Lower bounds from smaller clusters, for a biexciton with hole mass 3 and electron mass 1

Four point charges move in continuous three-dimensional space, with H = Σ pᵢ²/2mᵢ + Σᵢ<ⱼ qᵢqⱼ/rᵢⱼ and ħ = 1. Particles 1 to 4 have charges +1, +1, −1, −1 and masses 3, 3, 1, 1. E is the bottom of the spectrum, at zero total momentum, with identical particles symmetric in space. Labels such as 13 name groups of particles. Bound E by splitting H.

Bounds are rounded outwards (lower ones down, upper ones up). Gaps, and percentages of them, come from the printed numbers.

If H is split into pieces, E is at least the sum of their ground energies. An attraction −g/r with kinetic energy νk²/2, where the momentum k is conjugate to the separation, has the ground energy −g²/(2ν). An isolated pair has ν = 1/mᵢ + 1/mⱼ:
attracting pairs | g | ν | energy alone
13, 14, 23, 24 | 1 | 4/3 | −0.375

Drop the repulsions (12, 34) and divide each particle's kinetic energy equally among its attractions. Rounded down, the pairs get ν₁₃ = ν₁₄ = ν₂₃ = ν₂₄ = 2/3, so E ≥ −½[4 × 1/(2/3)] = −3.0000. Tuning the shares was found to gain under 1%.

At zero total momentum p₁ can be eliminated, and any combination Σcₙpₙ with cⱼ − cᵢ = 1 (and c₁ = 0) is conjugate to the separation of i and j. A semidefinite program picks
k₁₃ = 0.423p₂ + p₃ + 0.268p₄, ν₁₃ = 0.931
k₁₄ = 0.423p₂ + 0.268p₃ + p₄, ν₁₄ = 0.931
k₂₃ = −0.423p₂ + 0.577p₃ − 0.155p₄, ν₂₃ = 0.931
k₂₄ = −0.423p₂ − 0.155p₃ + 0.577p₄, ν₂₄ = 0.931
To three decimals, Σνk² is 0.666p₂² + 1.33p₃² + 1.33p₄² + 0.666p₂·p₃ + 0.666p₂·p₄ + 0.665p₃·p₄, and twice the kinetic energy is 0.667p₂² + 1.333p₃² + 1.333p₄² + 0.667p₂·p₃ + 0.667p₂·p₄ + 0.667p₃·p₄. Unrounded, the latter minus the former is positive semidefinite. So E ≥ −½[4 × 1/0.931] ≥ −2.1483.

A triple can also keep part of a repulsion. Each takes a positive part of the kinetic form, which fixes its three ν (rounded here, with their shares of the isolated values; the rest of each is spent in triples that lack that pair). Its energy is at least inf (hφ)/φ for its Hamiltonian h and any φ > 0 (Barta). Here log φ is a polynomial of 255 terms in compactified distances, and Bernstein expansions verify the infimum. With optimized shares:
134 (and likewise 234): potential −0.44/r₁₃ − 0.44/r₁₄ + 0.5/r₃₄, with ν₁₃ = 0.4882 (37%), ν₁₄ = 0.4882 (37%), ν₃₄ = 0.1036 (5.2%). Its pair 13 alone would have −0.1983, and the triple is above −0.20044.
123 (and likewise 124): potential −0.56/r₁₃ − 0.56/r₂₃ + 0.5/r₁₂, with ν₁₃ = 0.7874 (59%), ν₂₃ = 0.7874 (59%), ν₁₂ = 0.0369 (5.5%). Its pair 13 alone would have −0.1991, and the triple is above −0.24889.
So E ≥ −2 × 0.20044 − 2 × 0.24889 ≥ −0.8987.

Alternatively, keep all six forces. At each distance R of its nuclei, a hydrogen molecule's electrons lie above the clamped curve W(R), which includes 1/R and is bounded below separately. Let −ε(s) be the resulting lower bound on the nuclear motion sk²/2 + W, so that ε(0) = 1.1746. Let 3 and 4 play the molecule's electrons, with an inverse mass of at least a = 1, and keep only the relative motion of 1 and 2, whose inverse masses, rounded down, add up to ν = 0.6666. Scaling gives s = ν/a ≥ 0.66, and E ≥ −ε/a = −1.0118/1 ≥ −1.0118. Better, give a share θ of the whole potential to this molecule, with a = 0.99, and the rest to a second, of opposite charges, in which 1 and 2 play the electrons, with inverse mass b = 0.3033. What is left lets the nuclei vibrate with s = (0.6666 − 2b)/a ≥ 0.06 and (2 − 2a)/b ≥ 0.065. So E ≥ −1.1066θ²/a − 1.1041(1 − θ)²/b, whose maximum, near θ = 0.765, is at least −0.8552. The value ε = 1.0118 isn't set by the well, but is all that is proved about W beyond R = 170.

From above, 200 correlated Gaussians give E ≤ −0.7834, in ball arithmetic. Relative to that energy:
pieces | E ≥ | gap | seconds
pairs, equal shares | −3.0000 | 283% | –
pairs, mixed momenta | −2.1483 | 174% | 0.02
triples | −0.8987 | 15% | 37
one hydrogen molecule | −1.0118 | 29% | –
two hydrogen molecules | −0.8552 | 9.2% | –
Thus −0.8552 ≤ E ≤ −0.7834, from the row for two hydrogen molecules. Triples close 92% of the gap that pairs leave.

The rest is uncertified. The triples' own trial energies add up to −0.8935, so up to about 4.5% of their gap comes from bounding them, and the rest from the splitting. With the repulsions dropped, the best triples would give about −2.06. In the Gaussian state the repulsion is 0.366 (12) and 0.344 (34), or 52% of the pairs' gap of 1.3649. Each triple's mean in that state exceeds its bound. The last column is the loss, relative to |E|, of the best splitting without that triple and its copies.
triple | mean | excess, over all copies | loss without it
134 (×2) | −0.16515 | 0.07058 | 51%
123 (×2) | −0.22656 | 0.04466 | 74%

The relaxations' optimal ⟨1/r⟩, beside the Gaussian state's:
pairs | coupling | pairs' optimum | triples' optimum | Gaussians
12 | +1 | dropped | 0.36 | 0.366
13, 14, 23, 24 | −1 | 1.07 | 0.60 | 0.569
34 | +1 | dropped | 0.27 | 0.344